Zero-range trimers of two identical ⁸⁷Sr fermions and one ⁴He atom

Two identical ⁸⁷Sr fermions and one ⁴He atom are at rest in the continuum, with orbital angular momentum L = 1. Units are such that ħ²/2m = 4/87 and 1. The ⁸⁷Sr–⁴He pairs alone have zero-range s-wave forces, which act only while the third particle's wave number q is below Λ = 1. The scattering length is a = −20, −200, −1000, ∞, 5000, 100 or 20. Enclose the trimers' energies E = −B.

Bounds and ranges are rounded outwards (lower ends down, upper ends up), with λ rounded up. Percentage excesses and successive ratios come from the printed bounds.

Counting levels. Below the dimer threshold, the number of levels under −B equals the number of eigenvalues above 1 of the Skorniakov–Ter-Martirosian kernel K(q, q′) on 0 < q < Λ (Birman–Schwinger). With k = ħ²/2m, a pair ij and its spectator l have kinetic energy κp² + νq², where κ = kᵢ + kⱼ and ν = kₗ + kᵢkⱼ/κ, and d(q) is the pair's inverse scattering amplitude. Passing a particle k from a pair κ to a pair κ′ contributes w/(π sin φ) times the Legendre function Q₁(z) = z artanh(1/z) − 1, where sin φ = k/√(κκ′) and w counts the exchanges; the signs from Fermi statistics and from odd L cancel:
⁸⁷Sr–⁴He has κ = 91/87 and ν ≈ 0.08993, so d(q) = √(0.08598q² + (87/91)B) − 1/a;
w = 1 and sin φ ≈ 0.9560 give K ≈ 0.3329 Q₁[((91/87)q² + (91/87)q′² + B)/(2qq′)]/√(d(q) d(q′)).
These decimals are rounded, and everything is calculated from the unrounded κ, ν and sin φ.

Scale invariance. At B = 1/a = 0 and without the cut-off, K multiplies q^(is − 1/2) by 2[s cosh(φs) − cot φ sinh(φs)]/[(1 + s²) sin 2φ sinh(πs/2)]. At s = 0 and φ ≈ 1.2732 this becomes 4(1 − φ cot φ)/(π sin 2φ), which is at most λ = 1.385. It falls to 1 at s₀ ∈ [1.22086, 1.22087], so when every a is infinite there is an Efimov tower, with energy ratios tending to exp(2π/s₀) ≈ 171.8. Since Q₁ is positive and falls as B grows, Schur's test rules out levels below −B if d(q) ≥ λq√(ν/κ) for all q < Λ. Take a = 20, where the threshold is at B ≈ 0.002615. The worst q is Λ, so B ≤ κ(λΛ√(ν/κ) + 1/a)² − νΛ² ≤ 0.128.

Sharper tests. A trace of K² or K⁴ below 1 also excludes levels. For two-sided bounds, K is interpolated at n Gauss points on each of about 12 panels (more at shallower depths). Analyticity bounds the error in the Hilbert–Schmidt norm by a δ ∝ 3⁻ⁿ, and no eigenvalue moves by more. For the lowest level:
test | B ≥ | B ≤ | its excess over the best lower bound | time
Schur's test | – | 0.128 | 1206% | <0.01 s
tr K² < 1 | – | 0.0126 | 29% | 0.07 s
tr K⁴ < 1 | – | 0.010055 | 2.6% | 0.07 s
n = 7, δ ≈ 0.41 | – | 0.0486 | 396% | 0.08 s
n = 10, δ ≈ 0.015 | 0.00932 | 0.0104 | 6.1% | 0.09 s
n = 14, δ ≈ 0.00019 | 0.009798 | 0.009811 | 0.069% | 0.1 s
n = 19, δ ≈ 7.7×10⁻⁷ | 0.009804277 | 0.009804341 | 0.00065% | 0.3 s
At that level K's largest eigenvalues in size are about 1.000, 0.442, 0.201, 0.097 and 0.049; all but the 1 are slack in the traces. As the depth below threshold shrinks, the three highest eigenvalues rise (uncertified; the trace runs over all, unrounded):
depth | first | second | third | tr K²
0.7 | 0.0336 | 0.00192 | 0.00014 | 0.001132
0.07 | 0.3603 | 0.0858 | 0.0242 | 0.1378
0.007 | 1.008 | 0.4474 | 0.2044 | 1.270
0.0007 | 1.665 | 0.9473 | 0.5203 | 4.063
7×10⁻⁵ | 2.239 | 1.281 | 0.7525 | 7.506
7×10⁻⁷ | 2.513 | 1.416 | 0.8517 | 9.430

The spectrum, with n = 19 (14 for the last column) and up to five levels. Depths are measured from the threshold.
a | threshold B | depths of the levels | any other is shallower than
−20 | 0 | none found | 9×10⁻¹³
−200 | 0 | [0.0006678, 0.0006679] | 9×10⁻¹³
−1000 | 0 | [0.001094, 0.001095] | 9×10⁻¹³
∞ | 0 | [0.0012092, 0.0012093]; [6.9778×10⁻⁶, 6.9790×10⁻⁶]; [4.0604×10⁻⁸, 4.0618×10⁻⁸]; [2.3628×10⁻¹⁰, 2.3641×10⁻¹⁰]; [1.3750×10⁻¹², 1.3760×10⁻¹²] | –
5000 | 4.184×10⁻⁸ | [0.001232, 0.001233]; [8.879×10⁻⁶, 8.881×10⁻⁶]; [2.045×10⁻⁷, 2.046×10⁻⁷]; [1.574×10⁻⁸, 1.575×10⁻⁸] | 4×10⁻¹²
100 | 0.0001046 | [0.002396, 0.002397]; [0.0001255, 0.0001257]; [6.782×10⁻⁶, 6.784×10⁻⁶] | 1×10⁻⁸
20 | 0.002615 | [0.007189, 0.007190]; [0.0005336, 0.0005337] | 3×10⁻⁷
At a = ∞ successive ratios lie in [173.2, 173.4], [171.7, 171.9], [171.7, 172.0] and [171.7, 172.0], against the limit of about 171.8. At a = −200 and −1000 the trimer is Borromean, as no pair binds.